Sums of squares for a spin-½ chain with XYY, XZ and Z terms

Each site n ∈ ℤ has a spin ½, with Pauli matrices Xₙ, Yₙ, Zₙ, and

H = Σₙ [XₙYₙ₊₁Yₙ₊₂ + 0.5 XₙZₙ₊₁ + Zₙ].

Bound the ground-state energy per site, e, by writing H as a constant plus squares.

Bounds are rounded outwards (lower ones down, upper ones up). Gaps come from the printed numbers.

Term by term, e ≥ −2.5. Anticommuting terms do better, with a term shared among its translates where that helps: (0.5X₁Y₂Y₃ + 0.5X₃Y₄Y₅ + 0.5X₃Z₄ + Z₃)² = 1.75, so e ≥ −√1.75 ≥ −1.323.

A square A†A has a nonnegative mean, and a Pauli string's lies in [−1, 1]. Write ≃ for equality once summed over translates.
A = 5 − 8X₃ + 6iY₃ + 5X₁Z₂ + X₁Y₂Y₃ + X₂Y₃Y₄ has A†A = 152 − 80X₃ + 96Z₃ + 50X₁Z₂ + 10X₁Y₂Y₃ − 80X₁Z₂X₃ + 10X₂Y₃Y₄ ≃ 152 − 80X₁ + 96Z₁ + 50X₁Z₂ + 20X₁Y₂Y₃ − 80X₁Z₂X₃.
B = 8 + 6Z₃ + X₂Z₃ + 2X₃Z₄ + 2X₁Y₂Y₃ + 2X₂Y₃Y₄ + 3X₃Y₄Y₅ has B†B = 122 + 12X₂ + 96Z₃ + 16X₂Z₃ + 32X₃Z₄ + 32X₁Y₂Y₃ + 4X₁Z₂X₃ + 32X₂Y₃Y₄ + 8X₂Z₃X₄ + 48X₃Y₄Y₅ ≃ 122 + 12X₁ + 96Z₁ + 48X₁Z₂ + 112X₁Y₂Y₃ + 12X₁Z₂X₃.
The summand of H is then ≃ 0.0013 A†A + 0.0087 B†B − 1.259 − 0.0004 X₁ + 0.04 Z₁ + 0.0174 X₁Z₂ − 0.0004 X₁Y₂Y₃ − 0.0004 X₁Z₂X₃, so e ≥ −1.3176, after subtracting the sizes of the leftover strings.

Matrix-product states of bond dimension χ give e ≤ −1.173 (χ = 2), −1.2335 (χ = 4) and −1.2337 (χ = 8 to 32). From its unrounded means, the best has ⟨A†A⟩ = 26.85 and ⟨B†B⟩ = 3.325. With their weights these contribute 0.0349 + 0.0289 = 0.0638 to its excess of about 0.0839 over −1.3176, and the leftover strings the rest. The best product state found has −1.1009, which puts the correlation energy at about 0.1328. Gaps to −1.2337 below are fractions of that.

A semidefinite program finds the best squares built from all strings, of limited length, in a window of sites, with leftover terms of H bounded by their size:

most factors | most sites spanned | window | strings | e ≥ | gap | time
1 | 1 | 4 | 13 | −2.110 | 660% | 0.01 s
1 | 1 | 12 | 37 | −2.110 | 660% | 0.03 s
2 | 2 | 4 | 40 | −1.287 | 40% | 0.03 s
2 | 2 | 10 | 112 | −1.258 | 18% | 0.3 s
2 | 3 | 6 | 100 | −1.245 | 8.5% | 0.2 s
3 | 3 | 4 | 112 | −1.269 | 27% | 0.2 s
3 | 3 | 6 | 208 | −1.2394 | 4.3% | 3 s
2 | 3 | 10 | 184 | −1.2408 | 5.3% | 2 s

So −1.2394 ≤ e ≤ −1.2337. The lower bound comes from the row (3, 3, 6), by a separate certificate that is not printed. The row (2, 3, 6) falls from −1.245 to −1.255 when the squares may not use XₙYₙ₊₁ anywhere, −1.254 without Yₙ, −1.251 without Xₙ, −1.249 without XₙYₙ₊₂, −1.249 without YₙYₙ₊₁, −1.247 without XₙXₙ₊₁, −1.247 without ZₙYₙ₊₁ and −1.246 without XₙZₙ₊₁. Other strings, which it uses no more than these, were not tested.

uncertified mean | best row's optimum | trial state
XₙYₙ₊₁Yₙ₊₂ | −0.268 | −0.250
XₙZₙ₊₁ | −0.290 | −0.289
Zₙ | −0.826 | −0.839
Xₙ | 0.283 | 0.290
XₙZₙ₊₁Xₙ₊₂ | 0.033 | 0.024